How much charge puts FHe¹⁰⁺'s 1sσ level at −50?

An electron in ℝ³ has H = −½Δ − λ(9/r_A + 2/r_B) in atomic units, with A and B fixed 0.5 apart. 1sσ is the lowest level with axial angular momentum 0. We enclose the coupling λ at which its energy is −50.

Bounds are rounded outwards (lower ones down, upper ones up), and the denominator ⟨P·WP⟩ is rounded down. Gaps come from the printed bounds.

Put ξ = (r_A+r_B)/0.5, η = (r_B−r_A)/0.5 and ψ = e^(−2.5ξ)P(ξ,η). Times 2r_Ar_B, the equation becomes LP = λWP, with W = 5.5ξ + 3.5η ≥ 2 and
LP = −(ξ²−1)(P_ξξ − 5P_ξ) − 2ξ(P_ξ − 2.5P) − (1−η²)(P_ηη − 6.25P) + 2ηP_η.
L is symmetric for the weight e^(−5ξ), under which ξ and η are independent, with ⟨ξ⟩ = 6/5, ⟨ξ²⟩ = 37/25, ⟨η²⟩ = 1/3, ⟨η⁴⟩ = 1/5, ⟨η⁶⟩ = 1/7, ⟨η⁸⟩ = 1/9, ⟨η¹⁰⟩ = 1/11 and ⟨η¹²⟩ = 1/13.

λ is the lowest eigenvalue of this problem, and Temple's bound needs a floor ρ under the second. The values of 1/λ are the eigenvalues of the attraction relative to −½Δ + 50. For one charge Z they are (1/10)Z times 1 (once), 1/2, 1/3, …, from hydrogen's levels at m = 0. By Weyl's inequality, the sum's second is at most A's second plus B's first. So 1/λ₂ ≤ (9/10)(1/2) + (1/5)(1), and ρ = 20/13 will do. Adding the two top ones already gives λ ≥ 10/11.

L acts as
L(1) = 6.25 + 5ξ − 6.25η²,
L(η) = 8.25η + 5ξη − 6.25η³,
L(η²) = −2 + 12.25η² + 5ξη² − 6.25η⁴,
L(η³) = −6η + 18.25η³ + 5ξη³ − 6.25η⁵,
L(η⁴) = −12η² + 26.25η⁴ + 5ξη⁴ − 6.25η⁶,
so P = 3 + 6η + 8η² + 7η³ + 3η⁴ has LP = 2.75 + 15ξ + 7.5η + 30ξη + 43.25η² + 40ξη² + 90.25η³ + 35ξη³ + 28.75η⁴ + 15ξη⁴ − 43.75η⁵ − 18.75η⁶ and WP = 16.5ξ + 10.5η + 33ξη + 21η² + 44ξη² + 28η³ + 38.5ξη³ + 24.5η⁴ + 16.5ξη⁴ + 10.5η⁵.
Then ⟨P·LP⟩/⟨P·WP⟩ ≈ 840.959/790.310, the mean, is between 1.064 and 1.0641, so λ ≤ 1.0641. The residual f = LP − 1.06WP is
2.75 − 2.49ξ − 3.63η − 4.98ξη + 20.99η² − 6.64ξη² + 60.57η³ − 5.81ξη³ + 2.78η⁴ − 2.49ξη⁴ − 54.88η⁵ − 18.75η⁶.
Averaged over η, f² is about 102.71 − 145.99ξ + 58.596ξ², and its exact coefficients give ⟨f²⟩ ≤ 14.3. The variance is at most ⟨f²/W⟩/⟨P·WP⟩, and W ≥ 2 puts that under 14.3/(2×790.310) ≤ 0.00905. Temple's bound, mean − variance/(ρ − mean), is λ ≥ 1.064 − 0.00905/(20/13 − 1.0641) ≥ 1.044.

Goerisch's device recovers what W ≥ 2 wastes: for any polynomial w, ⟨f²/W⟩ ≤ 2⟨fw⟩ − ⟨Ww²⟩ + ⟨(f−Ww)²⟩/2. From 7.15 at w = 0, the best w of degrees (0,1) in ξ and η gives 6.61 (λ ≥ 1.0463), (1,2) gives 5.55 (λ ≥ 1.0491), (1,4) gives 2.63 (λ ≥ 1.0569), (2,6) gives 1.85 (λ ≥ 1.0590) and (4,8) gives 1.84 (λ ≥ 1.0590).

At w = 0, dropping any term but the 3 from 3 + 6η + 8η² + 7η³ + 3η⁴ leaves [0.26, 1.17] without 6η, [0.15, 1.16] without 8η², [0.45, 1.13] without 7η³ and [0.96, 1.08] without 3η⁴.

Lehmann's method maximizes Temple's bound over all P of given degrees in ξ and η, still with ρ = 20/13. The small w has the same degrees as P, and the large w, which the gap refers to, one more in ξ and two more in η. Each row raises whichever degree turns out to help more.
degrees | λ ≥ (small w) | λ ≥ (large w) | λ ≤ | gap/λ | time
(0,0) | none | none | 1.541 | – | 1 ms
(0,1) | none | 0.759 | 1.198 | 41% | 2 ms
(0,2) | 0.897 | 1.000 | 1.089 | 8.4% | 3 ms
(0,3) | 1.027 | 1.048 | 1.067 | 1.8% | 4 ms
(0,4) | 1.0549 | 1.0601 | 1.0632 | 0.29% | 6 ms
(0,5) | 1.05927 | 1.06199 | 1.06286 | 0.082% | 8 ms
(1,5) | 1.06215 | 1.06240 | 1.06260 | 0.019% | 20 ms
(1,6) | 1.062501 | 1.062559 | 1.062583 | 0.0023% | 30 ms
(2,6) | 1.062557 | 1.062570 | 1.062581 | 0.0010% | 70 ms

By scaling, charges 9 and 2 at the distance 0.5λ have the energy (−50)/λ². By the virial theorem, distance times energy falls as they part, so FHe¹⁰⁺ at 0.5 has 1sσ above (−50)/1.06257 ≥ −47.06.